Raising a 2-RDM bound without knowing the answer: 10 electrons in 8 orbitals of thioformaldehyde with its C–S bond stretched to 2.75 Å

Thioformaldehyde (CH₂S, SMILES C=S), with its C–S bond stretched from 1.61 to 2.75 Å. It lies in the yz plane. Bond lengths in Å: C–H4 1.08. We keep 10 electrons in 8 localized RHF/cc-pVDZ orbitals, and freeze the other 14. Filled in the mean field: 1 = s(S), 2 = σ(C–H4), 3 = sp(C), 4 = px(S), 5 = py(S). Empty: 6 = pz(S), 7 = px(C), 8 = σ*(C–H4).

H = Σ h_pq E_pq + ½ Σ (pq|rs)(E_pq E_rs − δ_qr E_ps), where E_pq = a_p†a_q + b_p†b_q, and a and b annihilate up and down electrons. Our bounds are for this finite model, defined by these rounded integrals, with h_pq = h_qp, (pq|rs) = (qp|rs) = (rs|pq) and all others zero. Repulsion integrals under 6 were replaced by their mean field. All energies are in millihartree.
h11 = −3832, h22 = −3267, h33 = −3308, h44 = −3242, h55 = −3246, h66 = −3317, h77 = −2958, h88 = −2362, h12 = 4, h13 = −66, h16 = −157, h23 = −159, h25 = 1, h26 = 60, h28 = −272, h36 = −65, h38 = −54, h47 = 30, h58 = 9, h68 = 23
(11|11) = 526, (11|22) = 163, (11|33) = 243, (11|44) = 470, (11|55) = 473, (11|66) = 456, (11|77) = 187, (11|88) = 163, (22|22) = 715, (22|33) = 414, (22|44) = 163, (22|55) = 162, (22|66) = 210, (22|77) = 499, (22|88) = 641, (33|33) = 583, (33|44) = 236, (33|55) = 234, (33|66) = 307, (33|77) = 506, (33|88) = 419, (44|44) = 462, (44|55) = 413, (44|66) = 401, (44|77) = 187, (44|88) = 163, (55|55) = 468, (55|66) = 403, (55|77) = 183, (55|88) = 162, (66|66) = 446, (66|77) = 244, (66|88) = 211, (77|77) = 605, (77|88) = 483, (88|88) = 632
(13|13) = 8, (14|14) = 103, (15|15) = 104, (16|16) = 94, (23|23) = 21, (27|27) = 41, (28|28) = 152, (36|36) = 61, (37|37) = 59, (38|38) = 27, (45|45) = 26, (46|46) = 24, (47|47) = 6, (56|56) = 24, (67|67) = 7, (78|78) = 28
(11|26) = −16, (11|28) = 15, (11|36) = 71, (11|47) = −29, (11|58) = −7, (22|16) = 28, (22|23) = 19, (22|25) = −6, (22|26) = 20, (22|28) = 8, (22|36) = −86, (22|38) = 37, (22|47) = 26, (22|58) = 6, (33|13) = 10, (33|16) = 50, (33|23) = 25, (33|28) = 96, (33|36) = −103, (33|38) = −6, (33|47) = 23, (44|26) = −14, (44|28) = 15, (44|36) = 57, (44|47) = −28, (55|26) = −14, (55|28) = 14, (55|36) = 58, (55|47) = −23, (55|58) = −6, (66|16) = 10, (66|26) = −14, (66|28) = 31, (66|36) = 46, (66|38) = −6, (66|47) = −16, (77|16) = 35, (77|23) = 22, (77|26) = 9, (77|28) = 115, (77|36) = −107, (77|47) = 32, (77|68) = 8, (88|16) = 28, (88|23) = 12, (88|26) = 18, (88|28) = −12, (88|36) = −87, (88|38) = 28, (88|47) = 25, (88|58) = 6
(13|16) = 27, (14|17) = −11, (14|37) = 6, (16|28) = 6, (23|26) = −8, (23|28) = 14, (23|36) = −8, (23|38) = 17, (23|68) = −7, (27|37) = 26, (27|67) = −6, (27|78) = 30, (28|36) = −30, (28|38) = −9, (28|47) = 7, (28|68) = 9, (34|37) = 8, (34|46) = 7, (35|56) = 7, (36|47) = −14, (37|67) = −19, (37|78) = 18, (38|68) = −10

We want a good lower bound on the energy E of the lowest singlet, and will compare with a trial state only at the end. The variational 2-RDM (two-electron reduced density matrix) lower bound, or bootstrap, is a semidefinite program. Its unknowns are the one- and two-body moments (expectation values), and it minimizes ⟨H⟩ under conditions that the true state meets. The moments that it finds, the minimizer, need not be those of any state. They can be taken real, and averaged over spin rotations and the changes of orbitals' signs that leave H unchanged. We start with the sum rules ⟨N⟩ = 10, ⟨E_pq N⟩ = 10⟨E_pq⟩ and ⟨S²⟩ = 0, and with ⟨O†O⟩ ≥ 0 for every O that removes two electrons (the P condition), adds two (Q) or moves one (G). At each step we try further conditions, going on to larger ones, up to a limit, if none gains much. We shortlist them by their results, and from that list keep the cheapest that gains at least three quarters as much as the best.

For orbital 1, say, n1 = E11, m1 = 2 − n1, S1 is its spin, and z1, s1 and d1 project on zero, single and double occupation. Numbers are computed in floating point unless they are called proved. Proved bounds are rounded outwards. Unproved energies and gains can be off by 1 in their last digit, as we round them so that they add up. Working uses the printed numbers, an expectation value given without working uses the unrounded moments, and a 0 may be a small number rounded.

Step 1. P, Q and G give −19790.427. We show a few of the moments, rounded, in units of 10⁻⁴.
moment | meaning | minimizer
n7 | electrons in px(C) | 7968
m4 | holes in px(S) | 7314
n6 | electrons in pz(S) | 6031
m4n7 | holes in px(S) times electrons in px(C) | 7307
m3n6 | holes in sp(C) times electrons in pz(S) | 5885
n6n7 | electrons in pz(S) times electrons in px(C) | 5808
S4·S7 | spin correlation of px(S) and px(C) | −4583
S3·S6 | spin correlation of sp(C) and pz(S) | −3033
S6·S7 | spin correlation of pz(S) and px(C) | −1692
E63 | an electron from sp(C) to pz(S) | 4959
E63E74 | electrons from sp(C) to pz(S) and from px(S) to px(C) | 4707
E74 | an electron from px(S) to px(C) | 3720

Erdahl's T1 condition is ⟨O†O + OO†⟩ ≥ 0 for any sum O of products of three annihilators. The three-body terms cancel. T2 is like T1, but for products of a creator followed by two annihilators. The negative eigenvalues of the whole T1 matrix, over spin orbitals, add up to −4298 in those units, with most weight on products of the orbitals 278 (11%), 367 (9%), 268 (8%) and 366 (8%). Those of T2 add up to −24058, led by 4†36 (4%), 7†36 (3%), 3†37 (3%) and 6†37 (3%).

To find the numbered tests, we scan thousands of simple inequalities at the minimizer, and pick a few that it breaks, favouring short ones with a large estimated gain.

(1) X = n6 − m3, the electrons in sp(C) and pz(S) less 2, takes integer values, so X² ≥ X.
⟨X⟩ = ⟨n6 − m3⟩ = 6031 − 5178 = 853
⟨X²⟩ = ⟨m3 + n6 + 2 z3 + 2 d6 − 2 m3n6⟩ = 5178 + 6031 + 2(177) + 2(388) − 2(5885) = 569
⟨½X(X − 1)⟩ = ½(569) − ½(853) = −142, which is impossible.

(2) An odd number of electrons in py(S) and px(C) leaves a net spin. With Y = 2 m4 + m5 − n7 − 1 and T = S5 + S7, Y + 2Tz is odd, so its square is at least 1, and averaging over rotations gives 3Y² + 4T² ≥ 3.
⟨Y²⟩ = ⟨1 − m5 + 3 n7 + 8 z4 + 2 z5 + 2 d7 + 4 m4m5 − 4 m4n7 − 2 m5n7⟩ = 10000 − 1006 + 3(7968) + 8(82) + 2(62) + 2(77) + 4(6) − 4(7307) − 2(1013) = 2602
⟨T²⟩ = ⟨¾ s5 + ¾ s7 + 2 S5·S7⟩ = ¾(881) + ¾(7815) + 2(−744) = 5034
⟨3Y² + 4T² − 3⟩ = 3(2602) + 4(5034) − 30000 = −2058, which is impossible.

T2′ extends T2 by letting each of its two squares add its own single annihilators, on any of the same orbitals, to O. Braces limit O to some orbitals. Three sets in braces give the orbitals for each of O's three factors. Doublet or quartet limits O to that spin. We can ask that a few orbitals have a positive reduced density matrix, with only the electron numbers and spins that the other orbitals can complete. Its higher moments are new unknowns, shared with any other condition on those orbitals.
A condition's cost is its number of Lagrange multipliers: one for an equation or inequality, and r(r + 1)/2 for each spin block with r rows, which makes 6304 for P, Q and G. Its least eigenvalue is that of its matrix at the current minimizer, in the moments' units, with a row for each distinct product of operators. Its gain is the rise in the bound when we add it and solve again. A density matrix has a row for each allowed state. Higher moments are chosen to make the least eigenvalue as large as possible, even where kept conditions share them.
To search for good orbitals for a type of condition, we estimate the gains of many choices, solve with up to three of the most promising, and list the best. Other candidates may just take the orbitals of a numbered test. In all we solve with 13 conditions, and list 8.
condition | cost | least eigenvalue | gain
(2) alone | 1 | – | 0.217
density matrix of {3,6} | 15 | −18 | 0.321
T1 on {2,6,8} | 37 | −51 | 0.293
density matrix of {2,3,8} | 105 | −4.5 | 1.324
(2) for every choice of orbitals | 168 | – | 0.217
doublet T1 on {2,3}{2,6,8}{3,6,8} | 171 | −85 | 1.535
quartet T1 on {1,2,3,6,7,8} | 210 | −49 | 0.914
T2′ on {2,3,7}†{6,7}{3,6,7} | 573 | −95 | 0.490
We keep the density matrix of {2,3,8}, and the bound rises to −19789.103.

Step 2. From here on we mostly pick moments that have changed a lot, or that a test below depends on.
moment | meaning | last minimizer | minimizer
n8 | electrons in σ*(C–H4) | 274 | 264
m4n7 | holes in px(S) times electrons in px(C) | 7307 | 7469
S3·S8 | spin correlation of sp(C) and σ*(C–H4) | 29 | −2
S4·S7 | spin correlation of px(S) and px(C) | −4583 | −4756
E63 | an electron from sp(C) to pz(S) | 4959 | 5002

The negative eigenvalues of T1 add up to −4262, led by 278 (10%), 367 (9%), 366 (8%) and 238 (6%).

(3) W = S7·S8 − S6·S8 vanishes unless σ*(C–H4) has an unpaired electron. If only orbital 7 has one too, W ≥ −¾, and if only 6 has, W ≥ −¼. If both have, W is 0 in the quartet and ±½√3 in the doublets. So, rounding down, W ≥ −⅞ s8.
⟨⅞ s8 + S7·S8 − S6·S8⟩ = ⅞(23) + (−34) − 24 ≈ −38, which is impossible.

(4) X = m4 + m5 − n7, or 4 less the electrons in px(S), py(S) and px(C), takes integer values, so X² ≥ X.
⟨X⟩ = ⟨m4 + m5 − n7⟩ = 7452 + 942 − 8056 = 338
⟨X²⟩ = ⟨m4 + m5 + n7 + 2 z4 + 2 z5 + 2 d7 + 2 m4m5 − 2 m4n7 − 2 m5n7⟩ = 7452 + 942 + 8056 + 2(88) + 2(66) + 2(66) + 2(6) − 2(7469) − 2(945) = 74
⟨½X(X − 1)⟩ = ½(74) − ½(338) = −132, which is impossible.

We solve with 14 conditions, and list 10.
condition | cost | least eigenvalue | gain
(4) alone | 1 | – | 0.182
(4) for every choice of orbitals | 56 | – | 0.182
density matrix of {6,7,8} | 105 | −2.9 | 0.116
T1 on {2,8}{4,7}{2,3,8} | 157 | −69 | 1.162
doublet T1 on {2,3}{2,6,8}{3,6,8} | 171 | −73 | 1.079
quartet T1 on {2,3,4,6,7,8} | 210 | −55 | 0.941
(3) for every choice of orbitals | 336 | – | 0.100
T1 on {2,3,6,7,8} | 875 | −122 | 3.198
density matrix of {2,3,6,8} | 902 | −2.7 | 4.001
doublet T1 on {2,3,7}{6,7,8}{2,4,7,8} | 1128 | −143 | 3.420
We keep T1 on {2,3,6,7,8}, and the bound rises to −19785.905.

Step 3.
moment | meaning | last minimizer | minimizer
n7 | electrons in px(C) | 8056 | 8217
S5·S7 | spin correlation of py(S) and px(C) | −691 | −502
S6·S7 | spin correlation of pz(S) and px(C) | −1661 | −1799
E32 | an electron from σ(C–H4) to sp(C) | 1401 | 1500
E63 | an electron from sp(C) to pz(S) | 5002 | 5014

The negative eigenvalues of T1 add up to −3967, led by 367 (9%), 366 (8%), 278 (6%) and 248 (6%). Those of T2 add up to −20236, led by 4†36 (4%), 6†37 (4%), 4†67 (3%) and 3†46 (3%).

We solve with 16 conditions, and list 10.
condition | cost | least eigenvalue | gain
T1 on {3,4,6,7} | 220 | −209 | 0.383
quartet T1 on {2,3,4,5,6,7,8} | 630 | −61 | 0.673
density matrix of {3,4,6,7} | 902 | −10 | 2.016
density matrix of {2,3,6,8} | 902 | −1.5 | 1.663
T2′ on {3,4,6,7}†{3,6,7}{3,6,7} | 1068 | −231 | 0.624
T1 on {3,7}{2,4,6,7}{1,2,3,6,7} | 1171 | −310 | 1.510
doublet T1 on {4,6,7}{2,3,6,7}{2,3,7,8} | 1431 | −300 | 1.731
quartet T1 | 1596 | −61 | 0.724
T1 on {2,3,4,6,7,8} | 2695 | −305 | 2.995
T2 on {2,3,4,6,7}†{3,4,6,7}{3,4,6,7} | 3705 | −445 | 1.228
We keep T1 on {2,3,4,6,7,8}, and the bound rises to −19782.910.

Step 4.
moment | meaning | last minimizer | minimizer
m5 | holes in py(S) | 843 | 753
S3·S4 | spin correlation of sp(C) and px(S) | −1668 | −1919
S3·S5 | spin correlation of sp(C) and py(S) | −107 | −19
S5·S7 | spin correlation of py(S) and px(C) | −502 | −541
E74E36 | electrons from px(S) to px(C) and from pz(S) to sp(C) | −494 | −175

The negative eigenvalues of T1 add up to −1026, led by 258 (11%), 578 (9%), 366 (8%) and 367 (8%). Those of T2 add up to −7085, led by 5†57 (5%), 3†36 (3%), 4†36 (3%) and 3†57 (3%).

(5) The spin of px(C) can couple to py(S) only while that holds one electron, and S5·S7 is −¾ in a singlet and ¼ in a triplet. So S5·S7 ≥ −¾ s5.
⟨¾ s5 + S5·S7⟩ = ¾(602) + (−541) = −89.5, which is impossible.

We solve with 13 conditions, and list 10.
condition | cost | least eigenvalue | gain
(5) for every choice of orbitals | 56 | – | 0.063
quartet T1 | 1596 | −11 | 0.050
T1 on {1,2,3,5,6,8} | 2695 | −56 | 0.332
T2′ on {3,4,5,6,7}†{4,7}{3,4,5,6,7} | 4725 | −121 | 0.339
quartet T2 on {2,3,5,6,8}†{2,4,5,6,7,8}{3,4,5,6,7,8} | 5565 | −110 | 0.365
T1 on {1,2,3,4,6,7,8} | 6958 | −29 | 0.582
T1 on {2,3,5,6,7,8}{2,3,5,6,7,8}{1,3,4,5,6,7,8} | 11428 | −77 | 0.863
T2′ on {3,4,5,6,7}†{4,6,7}{2,3,5,6,7} | 11983 | −128 | 0.947
all of T1 | 15792 | −78 | 1.063
T2 on {1,2,3,4,5,6,7}†{3,4,5,6}{2,3,4,5,6,7} | 30051 | −137 | 1.069
The last addition has cut the gain of quartet T1 from 0.724 to 0.050. We keep T1 on {2,3,5,6,7,8}{2,3,5,6,7,8}{1,3,4,5,6,7,8}, and the bound rises to −19782.047.

Step 5.
moment | meaning | last minimizer | minimizer
m5 | holes in py(S) | 753 | 534
S5·S6 | spin correlation of py(S) and pz(S) | 86 | 68
S5·S7 | spin correlation of py(S) and px(C) | −541 | −384
E32 | an electron from σ(C–H4) to sp(C) | 1513 | 1529
E35E65 | electrons from py(S) to sp(C) and from py(S) to pz(S) | 654 | 357

The negative eigenvalues of T1 add up to −86, led by 366 (16%), 336 (9%), 177 (8%) and 367 (6%). Those of T2 add up to −2865, led by 5†57 (5%), 3†36 (4%), 7†47 (3%) and 4†77 (3%).

(6) W = 5 S5·S7 − 3 S5·S6 vanishes unless py(S) has an unpaired electron. If only orbital 7 has one too, W ≥ −15/4, and if only 6 has, W ≥ −¾. If both have, W is ½ in the quartet and −4 or 3 in the doublets. So W ≥ −4 s5.
⟨4 s5 + 5 S5·S7 − 3 S5·S6⟩ = 4(462) + 5(−384) − 3(68) = −276, which is impossible.

We solve with 7 conditions, and list 6.
condition | cost | least eigenvalue | gain
(6) alone | 1 | – | 0.037
density matrix of {5,6,7} | 105 | −2.2 | 0.039
density matrix of {3,4,6,7} | 902 | −2.0 | 0.940
doublet T1 | 14196 | −18 | 0.199
all of T1 | 15792 | −18 | 0.200
T2 on {1,2,3,4,5,6,7}†{3,4,5,6}{2,3,4,5,6,7} | 30051 | −89 | 0.699
We keep the density matrix of {3,4,6,7}, and the bound rises to −19781.107.

Step 6.
moment | meaning | last minimizer | minimizer
m3m5 | holes in sp(C) times holes in py(S) | 494 | 250
S3·S5 | spin correlation of sp(C) and py(S) | −26 | −86
S5·S7 | spin correlation of py(S) and px(C) | −384 | −286
E74 | an electron from px(S) to px(C) | 3722 | 3689
E74E36 | electrons from px(S) to px(C) and from pz(S) to sp(C) | −102 | 69

The negative eigenvalues of T1 add up to −38, led by 477 (19%), 367 (12%), 277 (9%) and 268 (5%). Those of T2 add up to −1509, led by 6†28 (3%), 1†17 (3%), 3†28 (3%) and 8†28 (3%).

condition | cost | least eigenvalue | gain
quartet T1 | 1596 | −0.36 | 0.002
all of T1 | 15792 | −7.4 | 0.107
T2 on {1,2,3,4,5,6,7}†{3,4,5,6}{2,3,4,5,6,7} | 30051 | −28 | 0.241
T2′ on {1,2,3,6,7,8}†{2,4,6,7,8}{1,2,3,4,6,7} | 46041 | −66 | 2.129
We keep T2′ on {1,2,3,6,7,8}†{2,4,6,7,8}{1,2,3,4,6,7}, and the bound rises to −19778.978.

Step 7.
moment | meaning | last minimizer | minimizer
m4 | holes in px(S) | 7958 | 8281
m5 | holes in py(S) | 505 | 303
S5·S7 | spin correlation of py(S) and px(C) | −286 | −151
E63 | an electron from sp(C) to pz(S) | 4994 | 4995
E74 | an electron from px(S) to px(C) | 3689 | 3565

The negative eigenvalues of T1 add up to −12, led by 277 (21%), 477 (18%), 238 (6%) and 268 (6%). Those of T2 add up to −592, led by 5†57 (12%), 3†36 (4%), 6†67 (4%) and 5†56 (3%).

condition | cost | least eigenvalue | gain
doublet T1 | 14196 | −2.6 | 0.022
T2′ on {1,3,4,5,6,7}†{3,6}{1,2,3,4,5,6,7} | 14772 | −13 | 0.096
all of T1 | 15792 | −2.6 | 0.023
T2 on {1,2,3,4,5,6,7}†{3,4,5,6}{2,3,4,5,6,7} | 30051 | −21 | 0.072
We keep T2′ on {1,3,4,5,6,7}†{3,6}{1,2,3,4,5,6,7}, and the bound rises to −19778.882.

We stop here, as the conditions' gains have become small next to their total so far.

How much is still missing? The bound has risen by 11.545, while the sum of T2's negative eigenvalues, in units of 10⁻⁴, has gone from −24058 to −364. But that sum can't see what T2 itself misses, so a small one doesn't mean a small gap. To know, we need an upper bound.
A configuration lists the number of electrons in each orbital. The upper bound comes from a trial state, here the lowest singlet eigenvector, at −19775.855. Its main configurations, with their weights rounded down, are 22112110 50.8%, 22212010 30.3%, 22222000 9.5%, 21212110 4.0%, 22122100 2.1%, 22012210 0.49%. So the gap was 14.572 and is now 3.027, with 79% of it closed.

These seven additions cost 76818. Leaving out each addition in turn would lose 0.000, 0.000, 0.003, 0.171, 0.560, 1.820 and 0.096. So T1 on {2,3,6,7,8}, for one, could now be dropped. For comparison, P, Q and G would leave 5.992 with all of T1 at a cost of 15792, or 2.121 with all of T2′ at a cost of 164856.

For the conditions that we kept, the Lagrange multipliers write H as a constant plus terms with nonnegative expectation values (a sum-of-squares certificate, too long to print). Rounding them and the trial state, checking in exact arithmetic and rounding the result outwards proves −19778.883 ≤ E ≤ −19775.855.
Evaluating the certificate in the trial state shows where the remaining gap is, rounded so as to add up: 0.051 in P, 0.347 in Q, 0.802 in G, 0.040 in T1 on {2,3,4,6,7,8}, 0.355 in T1 on {2,3,5,6,7,8}{2,3,5,6,7,8}{1,3,4,5,6,7,8}, 0.214 in the density matrix of {3,4,6,7}, 0.949 in T2′ on {1,2,3,6,7,8}†{2,4,6,7,8}{1,2,3,4,6,7} and 0.269 in T2′ on {1,3,4,5,6,7}†{3,6}{1,2,3,4,5,6,7}. The other conditions have under 0.001 each.